Anticommutation bounds for the XYZ model on a 10-site fragment of the face-centred cubic lattice

With Pauli matrices X, Y, Z on 10 sites, H is the sum of
XᵢXⱼ + 3YᵢYⱼ + 4ZᵢZⱼ on i–j = 1–4, 1–5, 2–4, 2–8, 3–5, 3–10, 4–6, 4–8, 4–9, 5–7, 5–9, 5–10, 6–8, 7–10
Bound its lowest eigenvalue E₀.

Bounds, including those on the stars' eigenvalues, are rounded outwards (lower ones down, upper ones up). Percentages come from the printed bounds.

The 42 terms alone give E₀ ≥ −14×1 − 14×3 − 14×4 = −112. If strings P anticommute in pairs, (Σ cP)² = Σ c². Split H into such groups, and add up their minima:
  X₁X₄ + 4Z₄Z₆ + 3Y₄Y₉ ≥ −√26
  3Y₁Y₄ + 4Z₂Z₄ + X₄X₆ ≥ −√26
  4Z₁Z₄ + 3Y₂Y₄ + X₄X₉ ≥ −√26
  X₁X₅ + 4Z₃Z₅ + 3Y₅Y₇ ≥ −√26
  3Y₁Y₅ + X₅X₇ + 4Z₅Z₉ ≥ −√26
  4Z₁Z₅ + X₃X₅ + 3Y₅Y₉ ≥ −√26
  X₂X₄ + 3Y₄Y₆ + 4Z₄Z₉ ≥ −√26
  X₂X₈ + 3Y₄Y₈ + 4Z₆Z₈ ≥ −√26
  3Y₂Y₈ + 4Z₄Z₈ + X₆X₈ ≥ −√26
  4Z₂Z₈ + X₄X₈ + 3Y₆Y₈ ≥ −√26
  3Y₃Y₅ + 4Z₅Z₇ + X₅X₉ ≥ −√26
  X₃X₁₀ + 4Z₅Z₁₀ + 3Y₇Y₁₀ ≥ −√26
  3Y₃Y₁₀ + X₅X₁₀ + 4Z₇Z₁₀ ≥ −√26
  4Z₃Z₁₀ + 3Y₅Y₁₀ + X₇X₁₀ ≥ −√26
So E₀ ≥ −14×√26 ≥ −71.387.

Or split H into stars, each with half of each of one site's bonds. Their lowest eigenvalues are at least −5.51 for {1,2,3,6,7,9}, −11.339 for {4,5} and −7.583 for {8,10}, so E₀ ≥ −70.904.

From above, take a stabilizer state with Z₁Z₄ = Z₁Z₅ = Z₂Z₄ = Z₃Z₅ = Z₄Z₉ = X₆X₈ = Y₆Y₈ = X₇X₁₀ = Y₇Y₁₀ = −1. Then Z₅Z₉ = Z₁Z₄·Z₁Z₅·Z₄Z₉ = −1, Z₆Z₈ = −X₆X₈·Y₆Y₈ = −1 and Z₇Z₁₀ = −X₇X₁₀·Y₇Y₁₀ = −1. The other 30 terms average 0, as each anticommutes with one of these (X₁X₄ with Z₁Z₅, Y₁Y₄ with Z₁Z₅, X₁X₅ with Z₁Z₄, Y₁Y₅ with Z₁Z₄, X₂X₄ with Z₁Z₄, Y₂Y₄ with Z₁Z₄, X₂X₈ with Z₂Z₄, Y₂Y₈ with Z₂Z₄, …). So E₀ ≤ −8×4 − 2×3 − 2×1 = −40.

Diagonalization certifies −51.01830 ≤ E₀ ≤ −51.01829. Relative to that upper bound, the groups are 40% off, the stars 39% and the stabilizer state 22%. A moment bound minimizes ⟨H⟩ requiring only ⟨O†O⟩ ≥ 0, for O in the span of 1 and:
  the 30 single Paulis (42 moments after symmetry): E₀ ≥ −80.001, 57% off
  the 42 terms, knowing only which anticommute (Lovász): E₀ ≥ −71.387, 40% off
  the terms, with their true products (123 moments): E₀ ≥ −52.408, 2.7% off
  + all strings on a site or bond (261 moments, 0.1 s): E₀ ≥ −51.575, 1.1% off
  + products of touching terms (966 moments, 5 s): E₀ ≥ −51.0252, 0.014% off
  + products of any two terms (2478 moments, 230 s): E₀ ≥ −51.0183, <0.001% off

Uncertified means of each type of term:
term | Lovász | last relaxation | a ground state
XX | −0.196 | −0.302 | −0.302
YY | −0.588 | −0.381 | −0.381
ZZ | −0.784 | −0.550 | −0.550